Two-electron density-matrix bounds for disilane (H₃SiSiH₃), (12e, 12o)

The model geometry is D3d, with these bond lengths in Å: Si1–Si2 2.35; Si1–H1, Si1–H2, Si1–H3, Si2–H4, Si2–H5, Si2–H6 1.49. Angle: H1–Si1–Si2 110°. Dihedrals: H1–Si1–Si2–H4 −60°, H2–Si1–Si2–H4 180°. H is the Coulomb Hamiltonian of 12 electrons in the 12 natural orbitals of a ¹Ag CASSCF/cc-pVDZ solution, with 11 inner orbitals (5 ag, 1 bg, 1 au, 4 bu) kept full. This finite model is defined by its integrals in double precision, and its lower bounds say nothing about the continuum.

Orbitals (C2h labels; main atomic weights):
1 (bu): σ(Si–H); H 1s 46%, Si 3s 43%
2 (ag): σ(Si–H); H 1s 52%, Si 3p 26%
3 (au): σ(Si–H); H2/H3/H4/H6 1s 53%, Si 3p 46%
4 (bu): σ(Si1–H1, Si2–H5); Si 3p 46%, H1/H5 1s 36%
5 (ag): σ(Si1–H1, Si2–H5); H1/H5 1s 41%, Si 3p 37%
6 (bg): σ(Si–H); H2/H3/H4/H6 1s 62%, Si 3p 37%
7 (bu): σ*(Si–Si, Si–H); H 1s 51%, Si 3s 42%
8 (ag): σ*(Si–H); H 1s 43%, Si 3s 34%
9 (au): σ*(Si–H); Si 3p 51%, H2/H3/H4/H6 1s 45%
10 (bu): σ*(Si1–H1, Si2–H5); Si 3p 51%, H1/H5 1s 30%
11 (ag): σ*(Si1–H1, Si2–H5); Si 3p 56%, H1/H5 1s 24%
12 (bg): σ*(Si–H); Si 3p 56%, H2/H3/H4/H6 1s 36%

The determinant Φ with occupations |222222000000⟩ lies at −581.3380 hartree. E is H's lowest singlet eigenvalue, in millihartree (mEh) from there, and −E will be called the correlation energy. How closely does each positivity condition bound E, and what does it forbid?

Energy bounds are rounded outwards (lower ones down, upper ones up). The gaps and percentages that follow come from the printed numbers, and are rounded down where marked ≥.

⟨H⟩ is linear in the one- and two-electron density matrices (the moments), so its minimum under conditions that every state obeys is a lower bound, here certified in interval arithmetic. The minimizing moments are called the optimum. With annihilators a, occupations n = a†a and their total N, ⟨B†B⟩ ≥ 0 for any linear combination B of monomials aa (D), a†a† (Q) or a†a (G). For aaa (T1) or a†aa (T2), the three-electron terms cancel in ⟨B†B + BB†⟩ ≥ 0. The moments are spin-invariant, and obey the sum rules ⟨X(N − 12)⟩ = ⟨XS_z⟩ = 0 for X = 1 or a†a. So the 12 electrons form 21 singlet and 45 triplet pairs, as do the 12 holes. The 1,446 distinct moments fill blocks of these sizes.
operators | Ag | Bg | Au | Bu
D, Q, spin 0 | 26 | 16 | 16 | 20
D, Q, spin 1 | 14 | 16 | 16 | 20
G, spin 0 | 40 | 32 | 32 | 40
G, spin 1 | 40 | 32 | 32 | 40
T1, spin 1/2 | 148 | 138 | 138 | 148
T1, spin 3/2 | 52 | 58 | 58 | 52
T2, spin 1/2 | 448 | 416 | 416 | 448
T2, spin 3/2 | 200 | 196 | 196 | 200

H couples Φ by V = 77 mEh to a function with occupations |222112000110⟩ that lies Δ = 1911 above it, so those two alone reach about Δ/2 − √(V² + Δ²/4) = −3.1. Full CI (57,008 ¹Ag functions) gives a state Ψ with the leading weights |222222000000⟩ 0.941, |222112000110⟩ 0.0028, |221221001001⟩ 0.0028, |221221110000⟩ 0.0019, |222112110000⟩ 0.0019, |112222110000⟩ 0.0015 and occupations 1.986, 1.983, 1.979, 1.979, 1.976, 1.976, 0.027, 0.024, 0.020, 0.020, 0.015, 0.015. Ψ proves E ≤ −83.6449 and is numerically exact, so a lower bound's gap to that is its own slack. Among cheaper upper bounds, CISD (193 functions) gives −79.7, CISDT (1,523 functions) gives −79.9 and CISDTQ (7,174 functions) gives −83.562.

In the ladder, Pauli caps each spin orbital at one electron. An eigenvalue is the least value of a condition's mean square over B with coefficients of norm 1, and the last column has those below −10⁻⁵ of the next two conditions, at each optimum.
conditions | E ≥ | gap | gap over −E | seconds | eigenvalues
D | −6854 | 6770.3551 | 8094% | 0.8 | Q −4.6, G −28
D+Pauli | −6030 | 5946.3551 | 7109% | 0.7 | Q −1.0, G −10
DQ | −1832 | 1748.3551 | 2090% | 0.9 | G −5.0, T1 −0.50
DG | −94.50 | 10.8551 | 13% | 1.2 | Q −0.022, T1 −0.022
DQG | −92.14 | 8.4951 | 10% | 1.4 | T1 −0.0066, T2 −0.012
DQG+T1 | −85.211 | 1.5661 | 1.9% | 4.0 | T2 −0.0034
DQG+T2 | −83.6859 | 0.0410 | 0.049% | 40 | –
DQG+T1+T2 | −83.6859 | 0.0410 | 0.049% | 44 | –

D alone lets orbital 1 [σ(Si–H)] hold 5.61 electrons, and Pauli closes 12% of the D gap.

The D+Pauli optimum violates Q, for example on orbital 1 [σ(Si–H)]. For B = a†₁↑a†₁↓, B†B = (1−n₁↑)(1−n₁↓) = 1 − n₁↑ − n₁↓ + n₁↑n₁↓ has the mean 0.001 in Ψ, but −1.000 in that optimum. In all, Q closes 71% of the D+Pauli gap. Imposing this inequality alone gains next to nothing.

The DQ optimum violates G, for example on orbitals 1, 2 [σ(Si–H)]. Take B₁ = a†₂↓a₁↓ and B₂ = a†₁↑a₂↑.
rounded mean of | Ψ | DQ
B₁†B₁ = n₁↓(1−n₂↓) = n₁↓ − n₁↓n₂↓ | 0.008 | −0.708
B₂†B₂ = (1−n₁↑)n₂↑ = n₂↑ − n₁↑n₂↑ | 0.007 | −0.708
B₁†B₂ = a†₁↓a₂↓a†₁↑a₂↑ = a†₁↑a†₁↓a₂↓a₂↑ | 0.001 | −1.675
The last column's −0.708 for B₁ is already impossible, and the cross term makes it worse. For B = B₁ + B₂, ⟨B†B⟩ = −0.708 − 0.708 − 2×1.675 = −4.766, against 0.017 in Ψ. In all, G closes 99.5% of the DQ gap. Imposing this 2×2 block alone gains next to nothing. All of G on these 2 orbitals gains next to nothing.

The DG optimum violates Q, for example on orbitals 2, 3 [σ(Si–H)] and 8 [σ*(Si–H)]. Take B₁ = a†₈↑a†₈↓, B₂ = a†₃↑a†₃↓ and B₃ = a†₂↑a†₂↓.
rounded mean of | Ψ | DG
B₁†B₁ = (1−n₈↑)(1−n₈↓) = 1 − n₈↑ − n₈↓ + n₈↑n₈↓ | 0.9789 | 0.9865
B₂†B₂ = (1−n₃↑)(1−n₃↓) = 1 − n₃↑ − n₃↓ + n₃↑n₃↓ | 0.0032 | 0.0058
B₃†B₃ = (1−n₂↑)(1−n₂↓) = 1 − n₂↑ − n₂↓ + n₂↑n₂↓ | 0.0015 | 0.0025
B₁†B₂ = a₈↓a₈↑a†₃↑a†₃↓ = a†₃↑a†₃↓a₈↓a₈↑ | −0.0198 | −0.0121
B₁†B₃ = a₈↓a₈↑a†₂↑a†₂↓ = a†₂↑a†₂↓a₈↓a₈↑ | −0.0228 | −0.0522
B₂†B₃ = a₃↓a₃↑a†₂↑a†₂↓ = a†₂↑a†₂↓a₃↓a₃↑ | 0.0017 | −0.0029
For B = B₁ + 6B₂ + 12B₃, the last column gives ⟨B†B⟩ = 0.9865 + 36×0.0058 + 144×0.0025 − 12×0.0121 − 24×0.0522 − 144×0.0029 = −0.2603, against 0.7701 in Ψ. In all, Q closes 22% of the DG gap. Imposing this 3×3 block alone gains next to nothing. All of Q on these 3 orbitals gains next to nothing.

The DQG optimum violates T1, for example on orbitals 1 [σ(Si–H)], 11 [σ*(Si1–H1, Si2–H5)] and 12 [σ*(Si–H)]. For B = a₁₂↑a₁₁↑a₁↓ (braces are anticommutators), {B†, B} = n₁↓n₁₁↑n₁₂↑ + (1−n₁↓)(1−n₁₁↑)(1−n₁₂↑) = 1 − n₁↓ − n₁₁↑ − n₁₂↑ + n₁↓n₁₁↑ + n₁↓n₁₂↑ + n₁₁↑n₁₂↑ has the mean 0.0053 in Ψ, but −0.0016 in that optimum. In all, T1 closes 82% of the DQG gap. Imposing this inequality alone gains next to nothing. All of T1 on these 3 orbitals gains next to nothing.

The DQG optimum violates T2, for example on orbitals 1, 3 [σ(Si–H)], 4 [σ(Si1–H1, Si2–H5)], 11 [σ*(Si1–H1, Si2–H5)] and 12 [σ*(Si–H)]. Take B₁ = a†₄↓a₁₂↓a₁↑ and B₂ = a†₃↓a₁₁↓a₁↑.
rounded mean of | Ψ | DQG
{B₁†, B₁} = n₁↑(1−n₄↓)n₁₂↓ + (1−n₁↑)n₄↓(1−n₁₂↓) = n₄↓ − n₁↑n₄↓ + n₁↑n₁₂↓ − n₄↓n₁₂↓ | 0.0057 | −0.0003
{B₂†, B₂} = n₁↑(1−n₃↓)n₁₁↓ + (1−n₁↑)n₃↓(1−n₁₁↓) | 0.0057 | −0.0003
{B₁†, B₂} = −[n₁↑ + (1−n₁↑)]a†₃↓a†₁₂↓a₁₁↓a₄↓ = −a†₃↓a†₁₂↓a₁₁↓a₄↓ | −0.0006 | −0.0011
The last column's −0.0003 for B₁ is already impossible, and the cross term makes it worse. For B = B₁ + B₂, ⟨B†B + BB†⟩ = −0.0003 − 0.0003 − 2×0.0011 = −0.0028, against 0.0102 in Ψ. In all, T2 closes 99.5% of the DQG gap. Imposing this 2×2 block alone gains next to nothing. All of T2 on these 5 orbitals gives E ≥ −92.11, or 0.4% of the gain from T2.

T2 closes 97% of the DQG+T1 gap. Its eigenvalue −0.0034 at that optimum belongs to B = 0.18 a†₇↓a₈↓a₂↑ + 0.17 a†₈↑a₇↑a₂↑ + 0.16 a†₇↑a₈↑a₂↑ + 0.16 a†₈↓a₇↓a₂↑ − 0.15 a†₇↑a₉↑a₃↑ + …

The optima's moments, here and above, are uncertified. In this selection, n with no arrow counts both spins, and S is an orbital's spin.
rounded mean of | Ψ | DQG+T1+T2 | DQG+T1 | DQG | DQ
n₁ | 1.986 | 1.986 | 1.986 | 1.981 | 1.000
n₂ | 1.983 | 1.983 | 1.983 | 1.980 | 1.000
n₃, n₄ | 1.979 | 1.979 | 1.978 | 1.978 | 1.000
n₅, n₆ | 1.976 | 1.976 | 1.976 | 1.975 | 1.000
n₇ | 0.027 | 0.027 | 0.028 | 0.025 | 1.000
n₈ | 0.024 | 0.024 | 0.025 | 0.024 | 1.000
n₉, n₁₀ | 0.020 | 0.020 | 0.021 | 0.024 | 1.000
n₁₁, n₁₂ | 0.015 | 0.015 | 0.015 | 0.018 | 1.000
a†₁₀↑a†₁₀↓a₅↓a₅↑ | −0.033 | −0.033 | −0.033 | −0.037 | 1.639
a†₉↑a†₉↓a₃↓a₃↑ | −0.032 | −0.032 | −0.036 | −0.051 | −1.700
a†₇↑a†₇↓a₅↓a₅↑ | −0.026 | −0.026 | −0.028 | −0.038 | 1.610
S₃·S₆ | −0.005 | −0.005 | −0.004 | −0.003 | 1.187
S₇·S₈ | −0.004 | −0.004 | −0.002 | −0.002 | 0.584

So −83.6859 ≤ E ≤ −83.6449. CISD provably holds at least 79.7/92.14 ≥ 86.4% of the correlation energy by DQG, and 79.7/83.6859 ≥ 95.2% by DQG+T1+T2.